The third gap of the optical superlattice −6 cos 6x + 6 cos 8x

An atom on the infinite line has H = −d²/dx² + V with V = −6 cos 6x + 6 cos 8x, of period π, in recoil units. Bound the gap between bands 3 and 4.

Bounds are rounded outwards (lower ones down, upper ones up). Percentages, and bounds on the gap for this V, come from the printed numbers.

V is even, so by Floquet theory gap n lies between the levels aₙ and bₙ that grow out of cos nx and sin nx. Here they are a₃ and b₃, of antiperiod π. Subdividing the period proves V ≥ v = −10.9, against −12 from the amplitudes alone.

a₃ is the second level among cos x, cos 3x, cos 5x, …, where
V cos x = −3 cos 5x + 3 cos 9x
V cos 3x = −3 cos 3x + 3 cos 5x − 3 cos 9x + 3 cos 11x
V cos 5x = −3 cos x + 3 cos 3x − 3 cos 11x + 3 cos 13x
Twice the mean of f(H − E)g, for f and g up to cos 5x, is the matrix

  [1 − E, 0, −3]
  [0, 6 − E, 3]
  [−3, 3, 25 − E]

At E = 5.58 its pivots in Gaussian elimination (exact in sign) are −4.58, 0.420 and −0.0435. As two are negative, min–max gives a₃ < 5.58. On the omitted waves H − E ≥ q² + v − E, where q ≥ 7 is the wave number. So the Schur complement is at least the matrix minus Σ uuᵀ/(q² + v − E), with u each wave's column of couplings. For the lower bound take E = 5.36:

omitted | u | denominator
cos 9x | (3, −3, 0) | 81 − 10.9 − 5.36 = 64.74
cos 11x | (0, 3, −3) | 121 − 10.9 − 5.36 = 104.74
cos 13x | (0, 0, 3) | 169 − 10.9 − 5.36 = 152.74

The entries that change are
(1, 1): −4.36 − 9/64.74 ≈ −4.49902
(1, 2): 0 + 9/64.74 ≈ 0.13902
(2, 2): 0.64 − 9/64.74 − 9/104.74 ≈ 0.41506
(2, 3): 3 + 9/104.74 ≈ 3.08593
(3, 3): 19.64 − 9/104.74 − 9/152.74 ≈ 19.49515

The pivots become −4.50, 0.419 and 0.131. As only one is negative, a₃ ≥ 5.36.

b₃ is the second level among sin x, sin 3x, sin 5x, …, where
V sin x = 3 sin 5x − 6 sin 7x + 3 sin 9x
V sin 3x = 3 sin 3x − 3 sin 5x − 3 sin 9x + 3 sin 11x
V sin 5x = 3 sin x − 3 sin 3x − 3 sin 11x + 3 sin 13x
Up to sin 5x the matrix is

  [1 − E, 0, 3]
  [0, 12 − E, −3]
  [3, −3, 25 − E]

At E = 11.38 its pivots are −10.4, 0.620 and −0.0291. As two are negative, b₃ < 11.38. For the lower bound take E = 11.18:

omitted | u | denominator
sin 7x | (−6, 0, 0) | 49 − 10.9 − 11.18 = 26.92
sin 9x | (3, −3, 0) | 81 − 10.9 − 11.18 = 58.92
sin 11x | (0, 3, −3) | 121 − 10.9 − 11.18 = 98.92
sin 13x | (0, 0, 3) | 169 − 10.9 − 11.18 = 146.92

The entries that change are
(1, 1): −10.18 − 36/26.92 − 9/58.92 ≈ −11.67005
(1, 2): 0 + 9/58.92 ≈ 0.15275
(2, 2): 0.82 − 9/58.92 − 9/98.92 ≈ 0.57627
(2, 3): −3 + 9/98.92 ≈ −2.90902
(3, 3): 13.82 − 9/98.92 − 9/146.92 ≈ 13.66776

The pivots become −11.7, 0.578 and 0.197. As only one is negative, b₃ ≥ 11.18.

So 5.6 ≤ b₃ − a₃ ≤ 6.02. With other numbers of waves in each sector:

waves | a₃ | b₃ | uncertainty/gap | time
2 | [5.03, 6.01] | [10.0, 12.1] | 53% | 5 ms
3 | [5.36, 5.58] | [11.18, 11.38] | 7.2% | 2 ms
4 | [5.36, 5.58] | [11.18, 11.38] | 7.2% | 3 ms
5 | [5.37, 5.49] | [11.209, 11.267] | 3.1% | 2 ms
6 | [5.3873, 5.3887] | [11.2146, 11.2170] | 0.065% | 2 ms
7 | [5.38738, 5.38760] | [11.21477, 11.21495] | 0.0069% | 2 ms
8 | [5.38738, 5.38755] | [11.21477, 11.21492] | 0.0055% | 2 ms
9 | [5.387393, 5.387420] | [11.2147840, 11.2147929] | 0.00062% | 2 ms

The gap therefore lies in [5.8273640, 5.8273999].

Perturbatively, a₃ − b₃ is about twice the amplitude for scattering from wave number −3 to 3. Keeping only forward steps:
−3 → 3: −3
Twice that is about −6.00, which is 1.03 times the true value.

Changing one amplitude:

amplitude of cos 8x | a₃ − b₃
−6 | [−5.85, −5.84]
0 | [−5.99, −5.98]
3 | [−5.95, −5.94]
6 | [−5.83, −5.82]
12 | [−5.44, −5.43]
18 | [−4.93, −4.92]